³³S in the d5/2–s1/2–d3/2 shell model with a quadrupole force

³³S is modelled as eight protons and nine neutrons outside an inert ¹⁶O core, in the finite basis of the orbits 0d5/2, 1s1/2 and 0d3/2 at ε = 0, 0.9 and 5.1 MeV. They interact only through the force −0.4 MeV·(r₁r₂/b²)² P₂(cos θ₁₂) between distinct nucleons, for oscillator orbitals of length b. Bound the ground-state energy E, the lowest of 13,029 levels.

Bounds are rounded outwards (lower ones down, upper ones up). Gaps come from the printed numbers.

Diagonal elements of the interaction V, in MeV:
d5/2–d5/2, J = 0…5: −1.12, −0.74, −0.11, 0.46, 0.56, −0.40
d5/2–s1/2, J = 2, 3: 0.16, −0.80 (T = 0) and −0.16, 0.80 (T = 1)
d5/2–d3/2, J = 1…4: −0.87, 0.30, 0.43, −0.40 (T = 0) and −0.70, −0.08, 0.80, −0.16 (T = 1)
s1/2–s1/2, J = 0, 1: 0, 0
s1/2–d3/2, J = 1, 2: −0.80, −0.16 (T = 0) and 0.80, 0.16 (T = 1)
d3/2–d3/2, J = 0…3: −0.98, −0.20, 0.59, −0.20
Between J = 0 pairs in d5/2, s1/2, d3/2, V ≈ [−1.12, −1.39, −0.34; −1.39, 0, −1.13; −0.34, −1.13, −0.98].

Average over all determinants of protons (d5/2)⁶ (s1/2)², neutrons (d5/2)⁶ (s1/2)² (d3/2)¹. Pair counts times means of the unrounded V, isospin 0 then 1, are 21·(−0.160) + 45·0.224 for d5/2–d5/2, 12·(−0.400) + 36·0.400 for d5/2–s1/2, 3·(−0.070) + 9·0.070 for d5/2–d3/2 and 1·(−0.400) + 3·0.400 for s1/2–d3/2, with a mean of 0 for the other 6 pairs. With Σε = 8.7, this centroid, which E can't exceed, is about 26.24.

H is the sum over 136 pairs of V + (ε₁ + ε₂)/16, whose lowest eigenvalues, with their (J, T), are at least −2.444 (0, 1), −2.424 (1, 0), −1.769 (3, 0) and −1.658 (2, 1). So E ≥ 136·(−2.444) ≥ −332.39. By Sasaki's bound one pair state holds at most (17 − 1)/2 = 8 pairs, so filling the multiplets gives E ≥ 24·(−2.444) + 24·(−2.424) + 56·(−1.769) + 32·(−1.658) ≥ −268.96.

Minimizing ⟨H⟩ over two-body density matrices that obey necessary conditions gives a lower bound. Coupled to good angular momentum, the matrix has 63 entries, with ⟨T²⟩ ≥ 3/4. D, Q and G require ⟨O†O⟩ ≥ 0 for O = aa, a†a† and a†a, and T1 and T2 require ⟨O†O + OO†⟩ ≥ 0 for a†a†a† and a†a†a, in blocks labelled by the rank and isospin of O. Where a row's optimum clearly violates a block not yet imposed, one is named.
conditions | blocks, largest size | E ≥ | gap | violated eigenvalue | time
D | 10, 5 | −332.26 | 8395% | G(1, 0): −21 | 30 ms
DQ | 20, 5 | −17.04 | 926% | G(1, 0): −2.5 | 50 ms
DG | 22, 8 | 5.62 | 389% | Q(1, 0): −0.29 | 80 ms
DQG | 32, 8 | 17.41 | 109% | T2(3/2, 1/2): −0.15 | 80 ms
+T1 | 45, 22 | 17.65 | 104% | T2(1/2, 1/2): −0.10 | 0.1 s
+T2 | 60, 66 | 19.38 | 63% | – | 0.9 s
From above, Hartree–Fock (0.2 s) gives 24.98 and diagonalization (13,029 states, 2 s) gives 22.02. So 19.38 ≤ E ≤ 22.02 MeV, with the lower bound from the +T2 row, whose own certificate isn't printed. Gaps to that upper bound are shares of 4.22 MeV, the trial state's gain below the centroid.

In the trial state, the DQG certificate's squares make up its gap of 4.61 MeV (G 51%, Q 49%). Of its 12 G blocks, these matter most. Listed, from unrounded values, are the lowest eigenvalue at the DQ optimum, the MeV lost if the block is dropped, its squares' value in the trial state, and the main transitions in its leading square.
block | eigenvalue | loss | value | transitions
(1, 0) | −2.50 | 8.8 | 0.44 | 68% d5/2→d5/2, 29% d3/2→d3/2
(1, 1) | −0.50 | 2.8 | 1.47 | 60% d3/2→d5/2, 16% s1/2→s1/2, 15% d5/2→d5/2
(2, 0) | −2.44 | 0.73 | 0.29 | 56% d3/2→d5/2, 18% s1/2→d3/2, 8% d3/2→s1/2
(2, 1) | −0.49 | 0.12 | 0.11 | 42% s1/2→d5/2, 35% d3/2→d5/2, 18% d3/2→s1/2

The orbits' occupations (uncertified), and the number of pairs in the fullest J = 0 isotriplet, with I the total spin:
optimum | d5/2 | s1/2 | d3/2 | pairs | ⟨I²⟩
DQ | 10.90 | 2.10 | 4.00 | 21.47 | −130.2
DQG | 10.24 | 2.50 | 4.26 | 2.81 | 0.04
+T1 | 10.26 | 2.66 | 4.08 | 3.36 | 0.0
+T2 | 10.39 | 2.91 | 3.70 | 2.55 | 0.1
Hartree–Fock | 10.80 | 2.69 | 3.51 | 2.49 | 15.8
diagonalization | 10.67 | 2.50 | 3.83 | 2.68 | 0.8
The +T2 optimum is still no state, as an odd number of nucleons has ⟨I²⟩ ≥ 3/4.

With ⟨H⟩ ≤ 22.02 added, the last rung proves that the lowest state has, on average, 8.71 to 11.90 nucleons in d5/2, 1.10 to 3.85 in s1/2 and 1.63 to 5.49 in d3/2. So s1/2 holds at least 0.15 fewer than the 4 of simple filling.